Zero-point energy of ⁸⁰Se¹H⁺ from local energies

The ³Σ⁻ state of ⁸⁰Se¹H⁺, not rotating and with electron spin ignored, is modelled in cm⁻¹ on the whole line by

H = −48.95 d²/dx² + V, V = 27780y² + 800y³ + 1500y⁴, y = 1 − e⁻ˣ < 1.

Here x = 1.7(r − 1.49) for a bond length r in Å, and the reduced mass 0.99527 u gives the kinetic coefficient K = 48.95. V was fitted to CCSD(T)/def2-TZVPP energies from 1.20 to 2.10 Å (rms error 6 cm⁻¹ about its unrounded minimum) and made to keep a single well outside that range; the rounded numbers define H.

Enclose the lowest eigenvalue E₀, and test the spectroscopic formulas for ⁸⁰Se¹H⁺ against it. All claims are about this model, not about experiment.

Bounds, including any figure marked "at least", are rounded outwards (lower ones down, upper ones up). Slacks and percentages come from the printed numbers.

Expanding, V = 27780(x² − 0.9712x³ + 0.5941x⁴ + …). Perturbation theory then gives levels Y₀₀ + ωₑ(v + ½) − ωₑxₑ(v + ½)², with ωₑ = 2√(48.95·27780) = 2332.2358, ωₑxₑ = 42.9470 and Dunham's constant Y₀₀ = 0.8061.

A Morse curve D(y − η)² has levels (2v + 1)√(KD)(1 − η) − K(v + ½)². With D = 27750 and η = −0.0004, V minus that curve is about −0.00444 − 22.2y + 30y² + 800y³ + 1500y⁴, which is at least −1.2 (lowest at y = 0.078). So

E₀ ≥ √(48.95·27750)·1.0004 − 48.95/4 − 1.2 ≥ 1152.5.

For A = d/dx + W(y), H = K A†A + U with U = V − KW² + K(1 − y)dW/dy, so E₀ ≥ min U. A linear W repeats the Morse comparison. A term wy² in W would cancel the 800y³ at w ≈ 0.343, and keeps U bounded below for |w| < √(1500/48.95) = 5.54. Take

W = −0.4857 + 23.84y + 0.34y²,
U ≈ 1155.42 − 0.08928y − 57.64y² + 6.462y³ + 1494y⁴.

U has minima 1154.86 at y = −0.140 and 1154.87 at y = 0.138, so E₀ ≥ 1154.8. That removes 63% of the Morse bound's slack. It is still 1.4 under the best upper bound below, 1156.156550. In an uncertified grid solution the discarded K⟨A†A⟩ accounts for 0.0045 cm⁻¹, and the rest is the mean of U above the bound.

From above, take φ = exp(−23.42x − 23.9e⁻ˣ). Integrating by parts, 47.8⟨yⁿ⁺¹⟩ = (0.96 − n)⟨yⁿ⟩ + n⟨yⁿ⁻¹⟩, so ⟨y⟩ = 0.02008, ⟨y²⟩ = 0.020903696, ⟨y³⟩ = 0.00038551 and ⟨y⁴⟩ = 0.00129549. The kinetic energy is 48.95·23.42/2, and

E₀ ≤ ⟨H⟩ ≈ 573.20450 + 580.70467 + 0.30841 + 1.94324, at most 1156.1609.

The local energy Hφ/φ ≈ 1158.63 − 46.8y − 180.7y² + 800y³ + 1500y⁴ has variance σ² = 28.294. Also V ≥ 27900(y + 0.001)² − 11, which puts E₁ above 3388. Temple's inequality, E₀ ≥ ⟨H⟩ − σ²/(E₁ − ⟨H⟩), then lowers ⟨H⟩ by 28.294/(3388 − 1156.1609) ≈ 0.01268, to E₀ ≥ 1156.1481.

Now multiply φ by a polynomial F(y). Any positive ψ gives Barta's bound E₀ ≥ min Hψ/ψ, which is the factorization with W = −ψ′/ψ; a linear program chooses F for it. Temple's bound uses the F of lowest energy (Ritz's). Each slack is the distance below 1156.156550, relative to the anharmonic shift |E₀ − ωₑ/2| = 9.96.

degree ≤ | Barta | slack | Temple | slack | Ritz (upper) | time
0 | 1130.5 | 258% | 1156.1481 | 0.085% | 1156.1609 | 200 ms
2 | 1153.6 | 26% | 1156.1493 | 0.073% | 1156.1606 | 300 ms
4 | 1154.3 | 19% | 1156.15589 | 0.0066% | 1156.15671 | 400 ms
6 | 1156.05 | 1.1% | 1156.156540 | 0.00010% | 1156.156551 | 600 ms
8 | 1156.1509 | 0.057% | 1156.156549 | 1.0×10⁻⁵% | 1156.156550 | 800 ms

Barta's certificate for degree ≤ 6 is F = 1 + 0.006828y + 0.02639y² − 0.0884y³ − 0.2287y⁴ − 0.157y⁵. Its local energy dips to 1156.052 at y = −0.307, 1156.050 at y = −0.030 and 1156.051 at y = 0.205, while φ has an rms width of 0.14 in y. Sturm's theorem shows that neither F nor (H − 1156.05)(Fφ)/φ has a root with y ≤ 1.

Barta's bound passes Temple's for φ alone at degree 8. For ⁸⁰Se¹H⁺ the best enclosure is 1156.156549 ≤ E₀ ≤ 1156.156550 cm⁻¹. Hence ωₑ/2 = 1166.12 is too high by at least 9.9, ωₑ/2 − ωₑxₑ/4 = 1155.381 is too low by at least 0.77 and ωₑ/2 − ωₑxₑ/4 + Y₀₀ = 1156.1873 is too high by at least 0.030.

Gaps and ratios use the printed bounds unless stated. Intermediate decimals and uncertified values are each rounded from full precision, but the tested formulas use the printed constants. The final lower bound is the table's at degree 8, and the worked certificates are lower rungs.